Band bottom of a base-centred orthorhombic array of quantum dots with space group Cmcm

A particle in the infinite continuum has H = −∇²/(4π²) + V. The cell is spanned by perpendicular vectors of lengths 1, 0.8 and 1.25, with the extra translation (1/2, 1/2, 0). With centres in fractional coordinates, V = −0.4 in cubes of side 0.46 (parallel to the axes) centred at (0, 1/8, 3/4) and (0, 7/8, 1/4); and V = 0 elsewhere. Bound its least energy E₀.

Bounds are rounded outwards (lower ones down, upper ones up), and each term in a sum's upper bound is rounded up. Percentage widths come from the printed numbers.

The cubes fill f = 4×0.46³ ≈ 0.389344 of the cell. So ⟨V⟩ ≈ −0.155738, its variance is σ² ≈ 0.03804, and −0.4 ≤ E₀ ≤ −0.15573. Wave vectors are listed in the reciprocal basis, so exp(2πi G·r) is periodic for integers G = (h, j, l) with h + j even, and |G|² = h² + 1.5625j² + 0.64l². The ground state is periodic, and every wave but the constant has kinetic energy t = |G|² ≥ 0.64. Temple's bound is ⟨V⟩ − σ²/(0.64 − 0.4 − ⟨V⟩) ≥ −0.2519. Capping all those t at 0.64 lowers H to 0.64 + V minus 0.64 times the projector on the constant. So E is a lower bound if 0.64 + V − E is positive, with harmonic mean at least 0.64. At E = −0.21775 that mean is 1/(0.389344/0.45775 + 0.610656/0.85775) ≈ 0.640005.

The Fourier coefficients are V(G) = V f F S, where F is the product of sin x/x at x = π × side × each Cartesian component of G, and S is the mean of exp(−2πi G·r) over the centres. Let w sum |V(G)|² over a set of equivalent G, so that by Parseval the w total σ². Among the first shells, it vanishes for (0, 0, 1), (2, 0, 1) and (0, 0, 3). Off the constant, H ≥ t − 0.4, so by the Schur complement any E below 0.24 with Σ w/(t − 0.4 − E) ≤ ⟨V⟩ − E is a lower bound. Try E = −0.16662, with F and w calculated from unrounded values:

G | count | t | F | S | w | w/(t − 0.23338) ≤
(0, 0, 2) | 2 | 2.56 | 0.319 | −1 | 0.004935 | 0.002122
(1, 1, 0) | 4 | 2.5625 | 0.370 | 0.707 | 0.0066245 | 0.002845
(1, 1, 1) | 8 | 3.2025 | 0.293 | 0.707 | 0.008303 | 0.002797
(2, 0, 0) | 2 | 4 | 0.086 | 1 | 0.000359 | 0.000096
(1, 1, 2) | 8 | 5.1225 | 0.118 | −0.707 | 0.001348 | 0.000276

The remaining 0.01647, or 43% of σ², has t ≥ 6.25 and adds at most 0.002738. The total, 0.010874, is under ⟨V⟩ − E ≥ 0.010882, so E₀ ≥ −0.16662, which beats −0.21775.

Now keep all waves below t = Λ, and write [g] for a function's matrix in them. Schur's bound subtracts ([V²] − [V]²)/(Λ − 0.4 − E) from [V]. Capping the kinetic energy at Λ replaces [V] by [1/(Λ + V − E)]⁻¹ − Λ + E, since a positive g is at least [1/g]⁻¹. Either way, E is a lower bound if t plus that matrix has no eigenvalue below E.

waves | Λ | Ritz (upper) | Schur | capped | width/(⟨V⟩ − E₀) | time
1 | 0.640 | −0.155 | −0.236 | −0.218 | 745% | 3 ms
17 | 4 | −0.1629 | −0.1680 | −0.1677 | 57% | 5 ms
43 | 8.32 | −0.1635 | −0.1655 | −0.1655 | 24% | 9 ms
157 | 17.6 | −0.16406 | −0.16462 | −0.16461 | 6.5% | 42 ms
399 | 33.3 | −0.16415 | −0.16438 | −0.16438 | 2.7% | 0.2 s
979 | 61.6 | −0.164195 | −0.164287 | −0.164287 | 1.1% | 2.4 s

So −0.164287 ≤ E₀ ≤ −0.164195. The table's percentages take ⟨V⟩ − E₀ as 0.008457. From 157 waves on, the width falls about as Λ^−1.4. The Ritz state has kinetic energy 0.0086, and 43% of its weight in the cubes, which fill 39%.

Second-order perturbation theory has Σw/t ≈ 0.001928 + 0.002585 + 0.002593 + 0.000090 + 0.000263, plus at most 0.002636. Its energy, in [−0.16584, −0.16319], isn't placed on either side of E₀ by these bounds.

At other strengths:

V scaled by | ⟨V⟩ | capped, one wave | E₀ from 399 waves
−1 | 0.15574 | 0.10680 | [0.14752, 0.14775]
0.25 | −0.03893 | −0.04276 | [−0.039465, −0.039451]
1 | −0.15574 | −0.21775 | [−0.16438, −0.16415]
4 | −0.62295 | −1.27316 | [−0.7674, −0.7639]